Ising model on the three-layer bcc(100) film, with J₁, J₂, J₂′, J₂″ and h

The infinite three-layer bcc(100) film consists of the integer points (x, y, z) with x ≡ y ≡ z mod 2 and z = 0, 2 (type A) or 1 (type B), with metric R² = x² + y² + z². Each site has a spin σ = ±1, and H = Σ J σᵢσⱼ − Σ h σᵢ, counting each pair once, with couplings labelled by symmetry class.

class | R² | example | pairs per site
1 | 3 | (0,0,0) to (1,1,1), A–B | 8/3
2 | 4 | (0,0,0) to (2,0,0), A–A, Δz = 0 | 4/3
2′ | 4 | (−1,1,1) to (1,1,1), B–B | 2/3
2″ | 4 | (0,0,0) to (0,0,2), A–A, Δz = ±2 | 1/3

Bound the ground-state energy per site, E₀, for (J₁, J₂, J₂′, J₂″, h) = (−5, 2, 5, 5, 1), (−5, 1, 1, 1, 1), (3, 3, 1, 1, 20) and (10, 11, −3, −1, 5).

With spatial averages M = ⟨σ⟩ and C = ⟨σᵢσⱼ⟩, the energy per site is E = (8/3)J₁C₁ + (4/3)J₂C₂ + (2/3)J₂′C₂′ + (1/3)J₂″C₂″ − (2/3)hM_A − (1/3)hM_B. An inequality that holds in every state of a small cluster can be averaged over all the cluster's symmetry images. That makes it a linear constraint on these moments in any configuration, periodic or not. Below, a, b, c, … are the values on a cluster's sites, in order, and brackets give the classes of their pairs. Each step adds a constraint that the last optimum violates, and minimizes E again. The steps were picked from a wider search, with the final certificate known.

For (−5, 2, 5, 5, 1), E = −(2/3)M_A − (1/3)M_B − (40/3)C₁ + (8/3)C₂ + (10/3)C₂′ + (5/3)C₂″. Term by term, E ≥ −22 at the moments (M_A, M_B, C₁, C₂, C₂′, C₂″) = (1, 1, 1, −1, −1, −1).
On the pair a (0,0,0), b (0,0,2) [types AA; in class 2″], L₁ = ⟨(1−a)(1−b)⟩ = 1 − 2M_A + C₂″ ≥ 0. It was −2 at the last optimum; now linear programming gives E ≥ −64/3 at (0, 1, 1, −1, −1, −1).
On (−1,1,1), (1,1,1) [types BB; in class 2′], L₂ = ⟨(1−a)(1−b)⟩ = 1 − 2M_B + C₂′ ≥ 0. It was −2; now E ≥ −21 at (0, 0, 1, −1, −1, −1).
On the triangle a (0,0,0), b (−1,1,1), c (1,1,1) [types ABB; ab, ac in class 1; bc in 2′], ⟨(b+c−a)²⟩ = 3 − 4C₁ + 2C₂′ ≥ 1, as the sum is odd, so L₃ = 1 − 2C₁ + C₂′ ≥ 0. It was −2; now E ≥ −44/3 at (0, 1, 1, −1, 1, −1).
On (0,0,0), (2,0,0), (1,1,1) [types AAB; ac, bc in 1; ab in 2], (a+b−c)² ≥ 1 gives L₄ = 1 − 2C₁ + C₂ ≥ 0. It was −2; now E ≥ −28/3 at (0, 1, 1, 1, 1, −1).
On (0,0,0), (1,1,1), (0,0,2) [types ABA; ab, bc in 1; ac in 2″], (a−b+c)² ≥ 1 gives L₅ = 1 − 2C₁ + C₂″ ≥ 0. It was −2; now E ≥ −23/3 at (0, 0, 0, −1, −1, −1).
The certificate is E + 23/3 = (1/3)L₁ + (1/6)L₂ + (19/6)L₃ + (8/3)L₄ + (5/6)L₅ + (1/2)(1 + C₂″), in which no term is negative. From above, a search of periodic cells suggests σ = −1 only where x + y + z ≡ 0, 3 mod 4 (6-site cell). Per cell 8 of 16, 8 of 8, 4 of 4 and 2 of 2 pairs are antiparallel, which matches the optimum, so E₀ = −23/3.
Relative to the ordering energy (a uniformly random configuration’s energy minus this one’s), 23/3, the gap went 187%, 178%, 174%, 91%, 22%, 0, and dropping one constraint reopens it to 8.7% (L₁), 4.3% (L₂), 70% (L₃), 57% (L₄) or 22% (L₅). For general couplings the multipliers are h/3 on L₁, h/6 on L₂, (4J₂′ − h)/6 on L₃, 4J₂/3 on L₄, (h − 8J₁ − 8J₂ − 4J₂′)/6 on L₅ and (8J₁ + 8J₂ + 4J₂′ + 2J₂″ − 3h)/6 on (1 + C₂″). Varying J₂″ alone, the proof holds for J₂″ ≥ 7/2. Below 7/2 the structure is beaten by σ = +1 everywhere, with moments (1, 1, 1, 1, 1, 1).

For (−5, 1, 1, 1, 1), E = −(2/3)M_A − (1/3)M_B − (40/3)C₁ + (4/3)C₂ + (2/3)C₂′ + (1/3)C₂″. With L₁ to L₅, E ≥ −12 at (1, 1, 1, 1, 1, 1).
The certificate is E + 12 = (1/3)L₁ + (1/6)L₂ + (1/2)L₃ + (4/3)L₄ + (29/3)(1 − C₁). Take σ = +1 everywhere. Per cell 0 of 8, 0 of 4, 0 of 2 and 0 of 1 pairs are antiparallel, which matches the optimum, so E₀ = −12.
Relative to the ordering energy, 12, dropping one constraint reopens the gap to 8.3% (L₃) or 22% (L₄). Dropping just L₁ or L₂ costs nothing. For general couplings the multipliers are J₂″/3 on L₁, h/6 on L₂, (4J₂′ − h)/6 on L₃, 4J₂/3 on L₄, (2h − 2J₂″)/3 on (1 − M_A) and (h − 8J₁ − 8J₂ − 4J₂′)/3 on (1 − C₁). Varying h alone, the proof holds for 1 ≤ h ≤ 4.

For (3, 3, 1, 1, 20), E = −(40/3)M_A − (20/3)M_B + 8C₁ + 4C₂ + (2/3)C₂′ + (1/3)C₂″. With L₁ to L₅, E ≥ −31 at (1, 1, −1, −1, 1, 1).
On (0,0,0), (1,1,1) [types AB; in class 1], L₆ = ⟨(1−a)(1−b)⟩ = 1 − M_A − M_B + C₁ ≥ 0. It was −2; now E ≥ −19 at (1, −1, −1, −1, −1, 1).
On (0,0,0), (2,0,0) [types AA; in class 2], L₇ = ⟨(1−a)(1−b)⟩ = 1 − 2M_A + C₂ ≥ 0. It was −2; now E ≥ −13 at (0, 0, −1, −1, −1, −1).
On the sites of L₃, (a+b+c)² ≥ 1 gives L₈ = 1 + 2C₁ + C₂′ ≥ 0. It was −2; now E ≥ −35/3 at (0, 1/2, −1/2, −1, 0, −1).
On the sites of L₄, (a+b+c)² ≥ 1 gives L₉ = 1 + 2C₁ + C₂ ≥ 0. It was −1; now E ≥ −11 at (1/3, 1/3, −1/3, −1/3, −1/3, −1/3).
On the tetrahedron a (0,0,0), b (2,0,0), c (1,−1,1), d (1,1,1) [types AABB; ac, ad, bc, bd in 1; ab in 2; cd in 2′], ⟨(a+b+c+d−1)²⟩ = 5 − 4M_A − 4M_B + 8C₁ + 2C₂ + 2C₂′ ≥ 1, so L₁₀ = 2 − 2M_A − 2M_B + 4C₁ + C₂ + C₂′ ≥ 0. It was −4/3; now E ≥ −31/3 at (0, 1, 0, −1, 1, −1).
The certificate is E + 31/3 = (1/3)L₁ + (14/3)L₆ + (19/6)L₇ + (5/6)L₁₀ + (1/3)(1 − M_B) + (1/6)(1 − C₂′). Take σ = −1 only where x + y + z ≡ 0 mod 4 (6-site cell). Per cell 8 of 16, 8 of 8, 0 of 4 and 2 of 2 pairs are antiparallel, which matches the optimum, so E₀ = −31/3.
Relative to the ordering energy, 31/3, the gap went 200%, 84%, 26%, 13%, 6.5%, 0, and dropping one constraint reopens it to 45% (L₆), 58% (L₇) or 6.5% (L₁₀). Dropping just L₁ costs nothing. The simpler choice of σ = +1 on type A and σ = −1 on type B has moments (1, −1, −1, 1, 1, 1), so the certificate's nonzero term is 1 − M_B = 2, and it lies (1/3)·2 = 2/3 above the lower bound.

For (10, 11, −3, −1, 5), E = −(10/3)M_A − (5/3)M_B + (80/3)C₁ + (44/3)C₂ − 2C₂′ − (1/3)C₂″. With L₁ to L₁₀, E ≥ −56/3 at (0, 1, 0, −1, 1, 1).
The certificate is E + 56/3 = (5/3)L₆ + (5/6)L₇ + (25/2)L₉ + (4/3)(1 + C₂) + 2(1 − C₂′) + (1/3)(1 − C₂″). Take σ = −1 only where 2x + 2y + z ≡ 0, 2 mod 8 (6-site cell). Per cell 8 of 16, 8 of 8, 0 of 4 and 0 of 2 pairs are antiparallel, which matches the optimum, so E₀ = −56/3.
Relative to the ordering energy, 56/3, dropping one constraint reopens the gap to 8.9% (L₇) or 125% (L₉). Dropping just L₆ costs nothing. As M_B = 1 − L₆ + (1/2)L₇ + (1/2)L₉ − (1 + C₂), and M_B ≤ 1 always, any configuration within ε of E₀ has 1 − (3/4)ε ≤ M_B ≤ 1.

The searches whose results were kept took 0.4 s.